The monomer–dimer gas on a two-dimensional net with coordination 4 and 6

The infinite net has sites A and B in each cell (r₁,r₂). The bonds are A–A(1,0), A–A(0,1), A–B, A–B(0,−1), B–B(0,1) and their translates, where a bare letter means cell 0. Dimers cover bonds, no two sharing a site, with activity z = 1. Bound the pressure p = lim (ln Z)/N per site.

Bounds are rounded outwards (lower ones down, upper ones up). Gaps and percentages come from the printed numbers.

By Heilmann–Lieb the matching polynomial's roots are real, with squares x ≤ 4(6 − 1) = 20. So p is the mean of g(x) = ½ ln(1 + x), whose derivatives alternate in sign. By Godsil, ⟨xᵏ⟩ counts closed walks of length 2k on the tree of self-avoiding paths.

From A, the paths of 1, 2, … steps number 6, 26, 100, 368, 1354, and the closed walks of 2, 4, … steps 6, 6² + 4×5 + 2×3 = 62, 6³ + 2×6×26 + 4×5² + 2×3² + 100 = 746, then 9666 and 130944.
From B, the paths of 1, 2, … steps number 4, 16, 66, 270, 1044, and the closed walks of 2, 4, … steps 4, 4² + 2×5 + 2×3 = 32, 4³ + 2×4×16 + 2×5² + 2×3² + 66 = 326, then 3780 and 47456.
With two rings of 3 bonds per cell, the mean first departs from that on the tree of all non-reversing paths at k = 3: 542 − 6×2/2 = 536.

For k = 0, 1, …, the moments mₖ = ⟨xᵏ⟩ begin 1, 5, 47, 536, 6723, 89200, 1227698, 17334868. The means of (20 − x)xᵏ begin 15, 53, 404, 3997, 45260, 556302.

A Gauss, Radau or Lobatto rule replaces the spectrum by a few weighted nodes with the same moments up to order K, fixing none, one or both ends of x's range as nodes. The others are the roots of a polynomial that is orthogonal under the weight which vanishes at those ends. The rule integrates a Hermite interpolant of g, whose remainder has one sign, so rules with a node at 0 give lower bounds and the others upper bounds.
K = 1: Lobatto gives (3/4) g(0) + (1/4) g(20), so p ≥ 0.380.
   Gauss gives g(5), so p ≤ 0.896.
K = 2: Radau gives (22/47) g(0) + (25/47) g(47/5), so p ≥ 0.622.
   Radau gives (225/247) g(53/15) + (22/247) g(20) ≈ 0.68842 + 0.13559, so p ≤ 0.825.
K = 3: Lobatto gives 0.4024 g(0) + 0.5617 g(404/53) + 0.03590 g(20) ≈ 0 + 0.6051 + 0.0546, so p ≥ 0.659.
   Gauss, from the roots of 22x² − 301x + 471, gives 0.6827 g(1.802) + 0.3173 g(11.88) ≈ 0.3517 + 0.4055, so p ≤ 0.758.
K = 4: Radau, from the roots of 471x² − 8423x + 28685, gives 0.30354 g(0) + 0.48885 g(4.577) + 0.20761 g(13.31) ≈ 0 + 0.420 + 0.276, so p ≥ 0.696.
   Radau, from the roots of 3251x² − 38543x + 48625, gives 0.6193 g(1.435) + 0.3656 g(10.42) + 0.01506 g(20) ≈ 0.276 + 0.445 + 0.023, so p ≤ 0.744.
K = 5: Lobatto, from the roots of 48625x² − 783992x + 2309031, gives 0.2756 g(0) + 0.4683 g(3.878) + 0.2498 g(12.25) + 0.006255 g(20) ≈ 0 + 0.3711 + 0.3227 + 0.0095, so p ≥ 0.703.
   Gauss, from the roots of 8707x³ − 191233x² + 1016306x − 760531, gives 0.49509 g(0.89195) + 0.357715 g(6.92031) + 0.1472 g(14.15) ≈ 0.15784 + 0.37013 + 0.20004, so p ≤ 0.729.
K = 6: Radau, from the roots of 760531x³ − 19763413x² + 143489910x − 252777263, gives 0.22377 g(0) + 0.39715 g(2.599) + 0.26768 g(8.718) + 0.11140 g(14.67) ≈ 0 + 0.254 + 0.304 + 0.153, so p ≥ 0.711.
   Radau, from the roots of 12728389x³ − 258435747x² + 1235306170x − 795903737, gives 0.4601 g(0.7609) + 0.35804 g(6.1245) + 0.1793 g(13.42) + 0.002529 g(20) ≈ 0.130 + 0.352 + 0.239 + 0.004, so p ≤ 0.725.

Gaps are relative to the last row's midpoint, p ≈ 0.718, and some odd K are skipped.
K | p ≥ | p ≤ | gap/p
6 | 0.711 | 0.725 | 1.9%
7 | 0.7136 | 0.7207 | 0.99%
8 | 0.7159 | 0.7198 | 0.54%
10 | 0.7170 | 0.7183 | 0.18%
12 | 0.71743 | 0.71781 | 0.053%
These rules and 12 exact moments took 1 s. The Mayer series begins 5/2 − 47/4 + 268/3 − 6723/8 ≈ −760.3, with growing terms. Over a range of z, K = 8 gives:
z | p ≥ | p ≤
1/4 | 0.340198 | 0.340253
1/2 | 0.50919 | 0.50982
1 | 0.7159 | 0.7198
2 | 0.952 | 0.967
4 | 1.210 | 1.247
10 | 1.569 | 1.654

The covered share of the sites is ρ = ⟨zx/(1 + zx)⟩. Its derivatives in x alternate too, and the rules without the top node are Padé approximants. These are the first few.
ρ ≤ 5z/(1 + 5z) ≤ 0.8334
ρ ≥ 25z/(5 + 47z) ≥ 0.4807
ρ ≤ (110z + 471z²)/(22 + 301z + 471z²) ≤ 0.7318
ρ ≥ (2355z + 19978z²)/(471 + 8423z + 28685z²) ≥ 0.5942
ρ ≤ (43535z + 546936z² + 760531z³)/(8707 + 191233z + 1016306z² + 760531z³) ≤ 0.6835
K = 12 gives 0.6507 ≤ ρ ≤ 0.6531. The Bethe approximation, which ignores rings, gives p ≈ 0.7208, and that lies 0.42% of p above the upper bound.